Free energy of a three-state model with exclusions on the square lattice

Each site of the infinite square lattice is in one of the states a, b, c. Nearest neighbours may not form the pairs ac, bb or cc, in either order. The states have activities (1, 2, 2). Bound κ = lim Z^(1/N), where Z sums these weights on a rectangle of N sites with free boundaries. The free energy per site is −kT ln κ.

Bounds are rounded outwards (lower ones down, upper ones up), and the gaps between them come from the printed numbers.

Let λₙ and μₙ be the growth factors of Z per row on an open strip and on a cylinder, with rows of n sites. Building Z column by column instead uses a matrix S that is symmetric, because the weights are mirror symmetric. Rayleigh's principle for S, with half of a strip as trial vector, gives κ^(n−m) ≥ λₙ/λₘ for odd m < n, and tr Sⁿ gives κⁿ ≤ μₙ for even n (Calkin–Wilf).

Each growth factor is the top eigenvalue of a transfer matrix T. Rows equivalent under spatial symmetry form one class. Entry (i, j) sums the weights of all rows of class j that can follow one of class i. Rows that are forbidden, or that nothing can follow, are left out.

Strip of 1, on a, b, c: T = [1 2 0; 1 0 2; 0 2 0] has the characteristic factor x³ − x² − 6x + 4, so λ₁ ≈ 2.6813.
Strip of 2, on aa, ab, bc: T = [1 4 0; 1 2 4; 0 2 4] has the characteristic factor x² − 5x − 8, so λ₂ = (5 + √57)/2 ≈ 6.2749. Closing it changes nothing, so μ₂ = λ₂.
Strip of 3, on aaa, aab, aba, abc, bab, bcb, cbc: T = [1 4 2 0 4 0 0; 1 2 2 4 0 0 0; 1 4 0 0 4 8 0; 0 2 0 0 4 8 0; 1 0 2 8 0 0 8; 0 0 2 8 0 0 8; 0 0 0 0 4 8 0] maps (16, 13, 28, 25, 30, 29, 23) to (244, 198, 420, 378, 456, 440, 352), so 420/28 ≤ λ₃ ≤ 352/23. Numerically, λ₃ ≈ 15.181.
Cylinder of 3, on aaa, aab: T = [1 6; 1 4], so μ₃ = (5 + √33)/2 ≈ 5.3723.
Strip of 4, on aaaa, aaab, aaba, aabc, abab, abcb, baab, babc, bcbc: T = [1 4 4 0 8 0 4 0 0; 1 2 4 4 4 0 0 8 0; 1 4 2 0 4 8 4 0 0; 0 2 0 0 4 8 4 0 0; 1 2 2 4 4 8 0 8 16; 0 0 2 4 4 8 0 8 16; 1 0 4 8 0 0 0 0 0; 0 2 0 0 4 8 0 8 16; 0 0 0 0 4 8 0 8 16] maps (18, 23, 22, 19, 54, 52, 7, 50, 49) to (658, 844, 814, 706, 2000, 1936, 258, 1862, 1816), so 658/18 ≤ λ₄ ≤ 1862/50. Numerically, λ₄ ≈ 37.130.
Cylinder of 4, on aaaa, aaab, abab, abcb, bcbc: T = [1 8 8 0 0; 1 6 4 8 0; 1 4 4 16 16; 0 2 4 16 16; 0 0 4 16 16] maps (12, 15, 38, 37, 36) to (436, 550, 1392, 1350, 1320), so 436/12 ≤ μ₄ ≤ 1320/36. Numerically, μ₄ ≈ 36.582.
Cylinder of 6, on aaaaaa, aaaaab, aaabab, aaabcb, aabaab, ababab, ababcb, abcbcb, bcbcbc: T = [1 12 24 0 12 16 0 0 0; 1 10 16 8 8 8 16 0 0; 1 8 12 16 4 8 32 32 0; 0 2 8 16 4 8 32 32 0; 1 8 8 16 8 0 0 0 0; 1 6 12 24 0 8 48 96 64; 0 2 8 16 0 8 48 96 64; 0 0 4 8 0 8 48 96 64; 0 0 0 0 0 8 48 96 64] maps (8, 10, 24, 23, 3, 65, 63, 62, 61) to (1780, 2228, 5276, 5112, 672, 14308, 13980, 13680, 13400), so 13400/61 ≤ μ₆ ≤ 672/3. Numerically, μ₆ ≈ 220.66.

Each eigenvalue lies between a Rayleigh quotient and the largest ratio (Tv)ᵢ/vᵢ of a positive vector (Collatz–Wielandt), and what follows uses those enclosures unrounded, or the exact values. The table takes the best m, and gives the least gap so far in ln κ over the estimated entropy, Δ ≈ 0.332 per site.
n | m | κ ≥ | κ ≤ | gap/Δ | time
2 | 1 | 2.3402 | 2.5050 | 20% | <0.01 s
3 | 1 | 2.3794 | – | 15% | <0.01 s
4 | 3 | 2.4458 | 2.4594 | 1.7% | <0.01 s
5 | 3 | 2.4501 | – | 1.1% | <0.01 s
6 | 5 | 2.4570 | 2.4583 | 0.16% | 0.01 s
7 | 5 | 2.45742 | – | 0.11% | <0.01 s
8 | 7 | 2.45805 | 2.45817 | 0.015% | 0.06 s
9 | 7 | 2.458093 | – | 0.0094% | 0.04 s
10 | 9 | 2.4581508 | 2.4581606 | 0.0012% | 0.7 s
11 | 9 | 2.4581541 | – | 0.00080% | 0.6 s
12 | 11 | 2.45815946 | 2.45816036 | 0.00011% | 10 s

Parity matters here: μ₃^(1/3) = 1.751 is below κ.

Altogether 0.89941288 ≤ ln κ ≤ 0.89941325. With all weights raised to the powers 1 ∓ 0.002, μ₁₂ gives κ ≤ 2.45537081 and κ ≤ 2.46095388. As ln κ is convex in that power, chords to κ ≥ 2.45815946 bound its slope, the mean log weight per site: 0.56754 ≤ ⟨ln w⟩ ≤ 0.56808. So the entropy has 0.33133 ≤ ln κ − ⟨ln w⟩ ≤ 0.33188.